Ground-state bootstrap of coupled anharmonic modes

On the whole of ℝ², with ħ = 1, H = ½(p_x² + p_y²) + V and
  V = x² + 0.25x⁴ + 0.5y² + 0.25y⁴ − 0.1x²y² − 0.5xy².
Bound the ground energy E₀ on both sides.

Bounds, including derived ones, are rounded outwards (lower ones down, upper ones up). Widths and growth factors come from the printed numbers, and keep two significant digits.

The ground state is invariant under y → −y. The partial derivatives of V are
  V_x = x³ − 0.2xy² − 0.5y² + 2x
  V_y = −0.2x²y + y³ − xy + y
Stationarity, ⟨[H, O]⟩ = 0, gives
  O = xp_x: ⟨p_x²⟩ = ⟨x⁴⟩ − 0.2⟨x²y²⟩ − 0.5⟨xy²⟩ + 2⟨x²⟩
  O = yp_y: ⟨p_y²⟩ = −0.2⟨x²y²⟩ + ⟨y⁴⟩ − ⟨xy²⟩ + ⟨y²⟩
  O = p_x: ⟨x³⟩ − 0.2⟨xy²⟩ − 0.5⟨y²⟩ + 2⟨x⟩ = 0
So E₀ = ⟨ε⟩, with ε = 0.75x⁴ − 0.3x²y² + 0.75y⁴ − 1.25xy² + 2x² + y².

Every state has ⟨O†O⟩ ≥ 0, and the ground state also has ⟨O†[H, O]⟩ ≥ 0, as O cannot lower its energy. For O = ∂_x + W, with a polynomial W, these are ⟨P⟩ ≥ 0 and ⟨N⟩ ≥ 0, where
  P = xV_x + W² − W_x, N = ½V_xx − 2WV_x + 0.5|∇W|², and likewise in the other variables.

From below:
  O = ∂_x + 1.5x + 0.1x² − 0.3y²: P₁ = 1.01x⁴ − 0.26x²y² + 0.09y⁴ + 0.3x³ − 1.4xy² + 4.25x² − 0.2x − 1.5
  O = ∂_y + 1.1y: P₂ = −0.2x²y² + y⁴ − xy² + 2.21y² − 1.1
  ε − 0.5P₁ − 0.5P₂ = 0.245x⁴ − 0.07x²y² + 0.205y⁴ − 0.15x³ − 0.05xy² − 0.125x² − 0.105y² + 0.1x + 1.3
This equals 1.237 + vᵀGv, where the positive pivots of G's Gaussian elimination show that it is a sum of squares:
  v = (y², x², x, 1), G = [0.205, −0.035, −0.025, −0.0525; −0.035, 0.245, −0.075, −0.09; −0.025, −0.075, 0.055, 0.05; −0.0525, −0.09, 0.05, 0.063], pivots ≈ 0.21, 0.24, 0.026, 0.0041
Hence E₀ ≥ 1.237.

From above:
  O = ∂_x + 1.8x: N₃ = −3.6x⁴ + 0.72x²y² + 1.8xy² − 5.7x² − 0.1y² + 2.62
  O = ∂_y + 1.7y: N₄ = 0.68x²y² − 3.4y⁴ + 3.4xy² − 0.1x² − 1.9y² − 0.5x + 1.945
  −ε − 0.32N₃ − 0.33N₄ + 0.04V_x = 0.402x⁴ − 0.1548x²y² + 0.372y⁴ + 0.04x³ − 0.456xy² − 0.143x² − 0.361y² + 0.245x − 1.48025
This equals −1.66 + vᵀGv:
  v = (y², x², x, 1), G = [0.372, −0.0774, −0.228, −0.1805; −0.0774, 0.402, 0.02, −0.144; −0.228, 0.02, 0.145, 0.1225; −0.1805, −0.144, 0.1225, 0.17975], pivots ≈ 0.37, 0.39, 0.0033, 0.0064
Hence E₀ ≤ 1.66.

Give weight 1 to x and y and weight 2 to each momentum. Both conditions, for all O up to a total weight, and stationarity, for products of two such O, form a semidefinite program in the moments. Its least and greatest ⟨H⟩ bound E₀, and its duals are checked exactly. The width between the bounds is relative to the zero-point energy, E₀ − min V ≈ 1.38.

constraints | free moments | lower | upper | width | seconds
⟨V⟩ with position moments only | 8 | −0.0001 | none | — | 0.02
weight 2, without ⟨O†[H, O]⟩ ≥ 0 | 7 | 1.26 | none | — | 0.02
weight 2 (8 operators) | 10 | 1.26 | 1.61 | 0.25 | 0.04
weight 3 (16 operators) | 20 | 1.38200 | 1.3896 | 0.0055 | 0.08
weight 4 (30 operators) | 30 | 1.3826804 | 1.382744 | 4.6×10⁻⁵ | 0.2
weight 5 (50 operators) | 48 | 1.38268267 | 1.38268271 | 2.9×10⁻⁸ | 0.6

Trial states give E₀ ≤ 1.3870 (Hartree product) and E₀ ≤ 1.38268268 (44 oscillator states a variable). The bootstrap's upper bound passes the first at weight 4.

With constraints left out at weight 4, each bound's distance from the opposite end of the best interval, [1.38268267, 1.38268268], grows by the factor in brackets:

restriction | lower | upper
momenta appear in no product | 1.3797 (×1300) | 1.57 (×3100)
no O above weight 2 mixes variables | 1.38250 (×80) | 1.38343 (×12)
⟨O†O⟩ only without momenta | 1.308 (×33000) | 1.3912 (×140)
⟨O†[H, O]⟩ ≥ 0 only to weight 3, stationarity kept | 1.38200 (×300) | 1.3895 (×110)
no O of weight 4 acts on x | 1.38250 (×80) | 1.3855 (×46)

The same constraints bound other means. The further columns are uncertified.

mean of | certified at weight 4 | a loose optimum at weight 2, without ⟨O†[H, O]⟩ ≥ 0 | Hartree product state
x | [0.06725, 0.06731] | 0.075 | 0.066
x² | [0.30577, 0.30584] | 0.34 | 0.30
y² | [0.36892, 0.36914] | 0.44 | 0.36
x²y² | [0.11772, 0.11785] | 0.15 | 0.11
x⁴ | [0.26854, 0.26868] | 0.12 | 0.26
p_x² | [0.83576, 0.83582] | 0.75 | 0.84

The covariance of x² and y² is in [0.00482, 0.00505], so they are correlated. The variance of y is at least 0.368, so the dipole sum rule makes its polarizability at least 4 × 0.368² ≥ 0.541. The harmonic approximation min V + ½Σω, with min V ≈ 0 and ω ≈ 1, 1.41, gives 1.205, which is provably too low.